Bounds on BHeH⁶⁺ (line with spacings R and 3R/2, R = 1 bohr) carried over from other molecules

Two electrons move in the continuum around fixed nuclei: H, B and He lie on a line in that order, with spacings R and 3R/2, where R = 1. In atomic units Ĥ = h₁ + h₂ + 1/r₁₂, with h = −∇²/2 − 1/r_H − 5/r_B − 2/r_He. Energies omit the nuclear repulsion, 5/1 + 10/1.5 + 2/2.5 ≈ 12.467. The point group is C∞v, of whose rotations about the z axis only multiples of 45° are used to sort the states. How well do certified results for other charges and sizes bound the energy E of its lowest singlet and triplet, with no new integral?

Bounds are rounded outwards (lower ones down, upper ones up), with L/κ and its weighted sum rounded down. Percentages come from the printed numbers.

Let another molecule have the certified lower bound L, and fit on some of these centres when enlarged κ times. Scaling gives κT − ΣZ/r + 1/r₁₂ ≥ L/κ with its charges Z, where T is the kinetic energy. From a library of solved molecules of comparable charge and size, a linear program picks some, with weights w that use no more repulsion than Ĥ has (Σw ≤ 1), and leave a share t = 1 − Σwκ ≥ 0 of T. If charges totalling z are still missing, they and tT are bounded like a hydrogenic atom, which costs z²/t for singlets and 5z²/(8t) for triplets. Then E is at least Σ wL/κ less that cost. Each row names a molecule, its charges and the centres that it is put on, and κ is the first two centres' distance here over that in the molecule (rounded up if irrational).

singlets of diatomics | L | κ | Z at H | Z at B | Z at He | L/κ | w
BeHe⁴⁺ (4, 2) on B, H | −16.921 | 1/1.25 = 0.8 | 2 | 4 | 0 | −21.152 | 0.5
CBe⁸⁺ (6, 4) on B, He | −38.844 | 1.5/1.25 = 1.2 | 0 | 6 | 4 | −32.370 | 0.5
weighted sum |  | 1 | 1 | 5 | 2 | −26.7610 | 1

No charge is missing, so E ≥ −26.7610.

singlets of up to three centres | L | κ | Z at H | Z at B | Z at He | L/κ | w
BeH₂⁴⁺ (1, 4, 1) on H, B, He | −16.329 | 1/1.25 = 0.8 | 1 | 4 | 1 | −20.412 | 2/7
BH₂⁵⁺ (1, 5, 1) on H, B, He | −25.370 | 1/1 = 1 | 1 | 5 | 1 | −25.370 | 2/7
BLi⁶⁺ (5, 3) on B, H | −28.180 | 1/1 = 1 | 3 | 5 | 0 | −28.180 | 1/7
CB⁹⁺ (6, 5) on B, He | −40.480 | 1.5/1.25 = 1.2 | 0 | 6 | 5 | −33.734 | 2/7
weighted sum |  | 1 | 1 | 5 | 2 | −26.7446 | 1

No charge is missing, so E ≥ −26.7446. From above, the library's best singlet trial function for this shape, that of BH₂⁵⁺ (1, 5, 1) on H, B, He, with κ = 1, has T ≤ 22.021, 1/r₁₂ ≤ 2.814 and Σ1/r ≥ 2.015 at H, 9.371 at B and 1.329 at He, so E ≤ 22.021 + (2.814 − 2.015 − 5·9.371 − 2·1.329) ≤ −26.693.

triplets of diatomics | L | κ | Z at H | Z at B | Z at He | L/κ | w
BLi⁶⁺ (5, 3) on B, He | −21.731 | 1.5/1.5 = 1 | 0 | 5 | 3 | −21.731 | 2/3
BLi⁶⁺ (5, 3) on B, H | −23.838 | 1/1 = 1 | 3 | 5 | 0 | −23.838 | 1/3
weighted sum |  | 1 | 1 | 5 | 2 | −22.4334 | 1

No charge is missing, so E ≥ −22.4334.

triplets of up to three centres | L | κ | Z at H | Z at B | Z at He | L/κ | w
BeH₂⁴⁺ (1, 4, 1) on H, B, He | −12.119 | 1/1.25 = 0.8 | 1 | 4 | 1 | −15.149 | 1/3
BeHe₂⁶⁺ (2, 4, 2) on H, B, He | −16.701 | 1/1 = 1 | 2 | 4 | 2 | −16.701 | 1/3
NLi⁸⁺ (7, 3) on B, He | −36.547 | 1.5/1.25 = 1.2 | 0 | 7 | 3 | −30.456 | 1/3
weighted sum |  | 1 | 1 | 5 | 2 | −20.7687 | 1

No charge is missing, so E ≥ −20.7687. From above, the library's best triplet trial function for this shape, that of CHeH⁷⁺ (1, 6, 2) on H, B, He, with κ = 1.25, has T ≤ 21.626, 1/r₁₂ ≤ 1.101 and Σ1/r ≥ 1.980 at H, 7.195 at B and 2.744 at He, so E ≤ 21.626/1.25² + (1.101 − 1.980 − 5·7.195 − 2·2.744)/1.25 ≤ −20.032.

Solving this system directly shows the losses. In brackets is each bound's distance from the direct upper bound, relative to the ionization energy (the ion's ground energy, from a separate trial function, less this level's upper bound: −14.834 + 26.700 = 11.866 for ¹Σ⁺, −14.834 + 20.108 = 5.274 for ³Σ⁺):

spin | direct enclosure | direct, without electron repulsion | carried lower bounds | carried upper bound
singlet | [−26.7009946, −26.7009682] | −29.686 (25%) | −26.7610 (0.51%), −26.7446 (0.37%) | −26.693 (0.067%)
triplet | [−20.108721, −20.108159] | −21.009 (17%) | −22.4334 (44%), −20.7687 (13%) | −20.032 (1.4%)

The carried bounds alone put the triplet at least 5.9243 above the singlet.